Freezing one spin at a time: a lower bound for a C₁₄H₁₄ dication with one hexagon in the Hubbard model

The neutral parent is C₁₄H₁₄, with the SMILES [CH2]C(=CC=C)c1cc([CH2])ccc1C=C. Its 14 carbons, numbered in that order, have one π orbital each, and the 14 bonds are 1–2–3–4–5, 6–7–8–9, 10–11–12–13–14, 2–6, 6–12 and 8–10. The Hamiltonian is H = −t Σ hᵢⱼ + U Σ nᵢ↑nᵢ↓, where hᵢⱼ = Σσ (c†ᵢσ cⱼσ + h.c.) hops along a bond. Here t = 1 and U = 2, so energies are in units of t.

We bound E₀, the lowest energy of this finite lattice model with 12 π electrons, from below using only 14×14 matrices.

Bounds are rounded outwards (lower ones down, upper ones up), unless marked “about”. Gaps and percentages come from the printed numbers.

The Hückel levels are ±2.336, ±1.814, ±1.581, ±1.235, ±0.879, ±0.673 and 0 (twice), so 12 free electrons close a shell below a gap of 0.673. Minimizing the one-body part and the interaction separately gives about −17.04. From above, the best determinant found, which breaks spin symmetry with |n↑ − n↓| up to 0.41, gives −11.795 and a matrix-product state of bond dimension 200 gives E₀ ≤ −12.736, a correlation energy of 0.941.

Every multiplet has a state with six electrons of each spin. Write H = H↑ + H↓, where H↑ has the up spins' one-body terms and half of the interaction. The down electrons don't move in H↑ (a Falicov–Kimball model), so its minimum is found by freezing them on six atoms, raising those by 1, and filling the lowest six levels. H↓ has the same minimum. There are 3,003 patterns, and all were bounded in interval arithmetic in 0.3 s. These are the lowest eight and the highest two. A bond is cut if just one of its ends holds a frozen electron.

frozen on | equivalent patterns | bonds cut | moving electrons there | energy ≥
{1, 3, 5, 9, 10, 14} | 1 | 8 | 1.28 | −6.8444
{1, 3, 5, 7, 9, 14} | 1 | 8 | 1.29 | −6.8361
{1, 3, 5, 9, 12, 14} | 1 | 9 | 1.30 | −6.8278
{1, 3, 5, 7, 9, 10} | 1 | 9 | 1.33 | −6.8145
{3, 5, 7, 9, 10, 14} | 1 | 9 | 1.29 | −6.7989
{1, 3, 5, 9, 10, 12} | 1 | 10 | 1.37 | −6.7948
{1, 3, 5, 7, 9, 13} | 1 | 9 | 1.32 | −6.7943
{1, 3, 5, 6, 9, 14} | 1 | 9 | 1.31 | −6.7934
{6, 7, 10, 11, 13, 14} | 1 | 6 | not unique | −5.9150
{6, 7, 8, 10, 11, 12} | 1 | 3 | not unique | −5.8965

With {1, 3, 5, 9, 10, 14} frozen, the filled levels are −2.235, −1.450, −1.414, −0.920, −0.565 and −0.261, and the next is 0.661. Before rounding, the filled levels add up to the table's first energy, so E₀ ≥ 2×(−6.8444) = −13.6888. That closes 78% of the distance from −17.04 to the upper bound and leaves 101% of the correlation energy.

Nothing yet makes the frozen and the moving electrons share one density, as the two spins do at Sᶻ = 0 in any multiplet. Adding Σ wᵢ(nᵢ↑ − nᵢ↓) to H↑ and subtracting it from H↓ leaves H unchanged, and keeps the halves mirror images. A moving electron now pays wᵢ and a frozen one −wᵢ. The table gives densities per spin and atom for the pattern above, each rounded on its own, and tuned values of w, with w₁ = 0.

atom | frozen | moving | trial state | w
1 | 1 | 0.19 | 0.38 | 0
2 | 0 | 0.65 | 0.45 | 0.15
3 | 1 | 0.24 | 0.35 | 0.05
4 | 0 | 0.68 | 0.45 | 0.15
5 | 1 | 0.20 | 0.38 | 0.02
6 | 0 | 0.54 | 0.47 | 0.15
7 | 0 | 0.50 | 0.44 | 0.1
8 | 0 | 0.60 | 0.46 | 0.16
9 | 1 | 0.14 | 0.36 | −0.03
10 | 1 | 0.28 | 0.44 | 0.11
11 | 0 | 0.61 | 0.47 | 0.14
12 | 0 | 0.47 | 0.42 | 0.11
13 | 0 | 0.66 | 0.47 | 0.14
14 | 1 | 0.23 | 0.44 | 0.07

lowest patterns now | bonds cut | filled levels' sum ≥ | Σw over the pattern | energy ≥
{3, 4, 6, 9, 11, 13} | 10 | −5.8815 | 0.6 | −6.4815
{1, 4, 6, 9, 11, 13} | 11 | −5.9293 | 0.55 | −6.4793
{3, 5, 6, 9, 11, 13} | 11 | −6.0090 | 0.47 | −6.4790
{2, 5, 7, 9, 10, 13} | 11 | −5.9865 | 0.49 | −6.4765
{2, 3, 5, 7, 10, 12} | 11 | −5.9357 | 0.54 | −6.4757
{2, 5, 7, 10, 12, 14} | 12 | −5.9143 | 0.56 | −6.4743

So E₀ ≥ 2×(−6.4815) = −12.9630, and the gap shrinks by 76%, to 24% of the correlation energy. For other U and electron numbers N the same steps give:

U | N | a lowest pattern at w = 0 | bonds cut | E₀ ≥ | with tuned w | E₀ ≤ (determinant)
−4 | 12 | {2, 4, 6, 8, 11, 13} | 13 | −32.997 | −32.660 | −30.191
0.5 | 12 | {1, 3, 5, 9, 10, 14} | 8 | −16.037 | −15.808 | −15.712
4 | 12 | {1, 3, 5, 9, 10, 14} | 8 | −11.697 | −10.749 | −8.117
8 | 12 | {1, 5, 7, 9, 10, 14} | 8 | −9.695 | −8.760 | −5.457
16 | 12 | {1, 5, 7, 9, 10, 14} | 8 | −8.331 | −7.642 | −4.507
2 | 10 | {1, 5, 9, 13, 14} | 4 | −13.878 | −13.133 | −12.026
2 | 14 | {1, 3, 5, 6, 8, 11, 13} | 14 | −12.224 | −12.224 | −10.627